A lower bound from overlapping impurity models for a Möbius ladder with 6 rungs in the attractive Hubbard model

The 12 sites have one orbital each, and the 18 bonds are 1–2–…–12, 1–7, 1–12, 2–8, 3–9, 4–10, 5–11 and 6–12. The Hamiltonian is H = −t Σ hᵢⱼ + U Σ nᵢ↑nᵢ↓, where hᵢⱼ = Σσ (c†ᵢσ cⱼσ + h.c.) hops along a bond. Here t = 1 and U = −3, so energies are in units of t.

We bound E₀, the lowest energy of this finite lattice model with eight electrons, by writing H as small impurity models plus free electrons.

Bounds are rounded outwards (lower ones down, upper ones up, after a tiny safety margin that can shift even round values). Gaps and their percentages come from the printed numbers.

The one-electron levels are −3, −2 (twice), −0.732 (twice), 0 (twice), 1 (three times) and 2.732 (twice), so eight free electrons leave an open shell, with two in the two orbitals at −0.732. The best determinant found gives −19.797 and a Lanczos vector of spin 0 over 245,025 determinants gives E₀ ≤ −21.194. The difference, 1.397, serves as the correlation energy.

Let P be the spin-summed density matrix of free electrons at a temperature τ. For τ = 1, the best of seven tried for single sites, the chemical potential is −1.09 and the occupations, each rounded from its full value, are 1.74, 1.43 (×2), 0.82 (×2), 0.50 (×2), 0.22 (×3) and 0.04 (×2). In P, site i is tied to just one other orbital, its bath fᵢ ∝ Σ Pᵢⱼcⱼ over j ≠ i. Since −3n↑n↓ = −1.5(n − 1)² − 1.5(n − 1), we take from H, for each site, the two-orbital piece −1.5(nᵢ − 1)² − vΣσ(c†ᵢσfᵢσ + h.c.) + a(nᵢ − 1) + b(Σσ f†ᵢσfᵢσ − 1), with fᵢ normalized. What remains has no interaction, and the lowest energies of all the parts add up to a lower bound, although the fᵢ overlap. A piece's lowest energy is taken over all electron numbers. Below, fᵢ is row i of 100P, rounded and without its smallest entries, for the first of the equivalent sites; v, a and b are tuned; and the slack is the piece's mean in the symmetry-averaged trial state less its bound.

sites | fᵢ ∝ | v | a | b | energy ≥ | slack
1, 2, 3, 4, 5, 6, 7, 8, 9, 10, 11, 12 | 32c₂ + 32c₁₂ + 30c₇ + 9c₆ + 9c₈ + 4c₃ + 4c₁₁ − 3c₄ − 3c₅ − 3c₉ − 3c₁₀ | 0.59 | 0.4 | 0.27 | −2.1701 | 0.118

The 12 pieces add up to at least −26.0412. H's one-body matrix less theirs has eigenvalues e = −2.130, −1.300 (twice), −0.804 (four times), −0.485 (three times) and 0.681 (twice), and the remainder is Σ e(n − 1) over those orbitals, plus (U/2)(8 − 12) = 6. With 8 electrons Σ e(n − 1) is at least −3.029, so E₀ ≥ 6 − 3.029 − 26.0412 = −23.0702. The 12 pieces' slacks add up to 1.416, which is 75% of the 1.8762 between this and the upper bound.

With P unrounded, τ sets how far the baths reach. A piece can also be a bond with its baths (orthogonalized to it and each other), any one-body terms and tuned shares of U. Each bound is found and verified in about 0.05 s for sites and 0.3 s for bonds, and gaps are shares of the correlation energy.

τ | neighbours' share of Σ Pᵢⱼ², i ≠ j | E₀ ≥ from 12 sites | gap | E₀ ≥ from 18 bonds | gap
0.1 | 79% | −23.706 | 180% | −22.054 | 62%
0.2 | 79% | −23.561 | 169% | −22.046 | 61%
0.3 | 80% | −23.359 | 155% | −22.027 | 60%
0.5 | 84% | −23.146 | 140% | −21.969 | 55%
0.7 | 88% | −23.045 | 132% | −21.920 | 52%
1 | 93% | −23.031 | 131% | −21.883 | 49%
2 | 98% | −23.113 | 137% | −21.959 | 55%

At τ = 1, the 36 connected triples with their baths (up to six orbitals, 13 s) give E₀ ≥ −21.671, a gap of 34%. Without baths, the bounds and gaps are −27.465 (449%) for sites, −25.755 (326%) for bonds, −24.296 (222%) for triples and −22.999 (129%) for connected sets of four. At best, −21.671 ≤ E₀ ≤ −21.194. At other U, the best of those temperatures give:

U | best determinant | E₀ ≤ | τ | E₀ ≥ from sites | gap | τ | E₀ ≥ from bonds | gap
−0.5 | −16.153 | −16.212 | 0.1 | −16.633 | 714% | 0.1 | −16.246 | 58%
−1 | −16.845 | −17.041 | 0.1 | −17.802 | 388% | 0.2 | −17.168 | 65%
−2 | −18.245 | −18.948 | 0.5 | −20.394 | 206% | 0.5 | −19.376 | 61%
−4 | −21.891 | −23.772 | 2 | −25.781 | 107% | 2 | −24.628 | 46%
−8 | −34.983 | −36.531 | 2 | −38.294 | 114% | 2 | −37.256 | 47%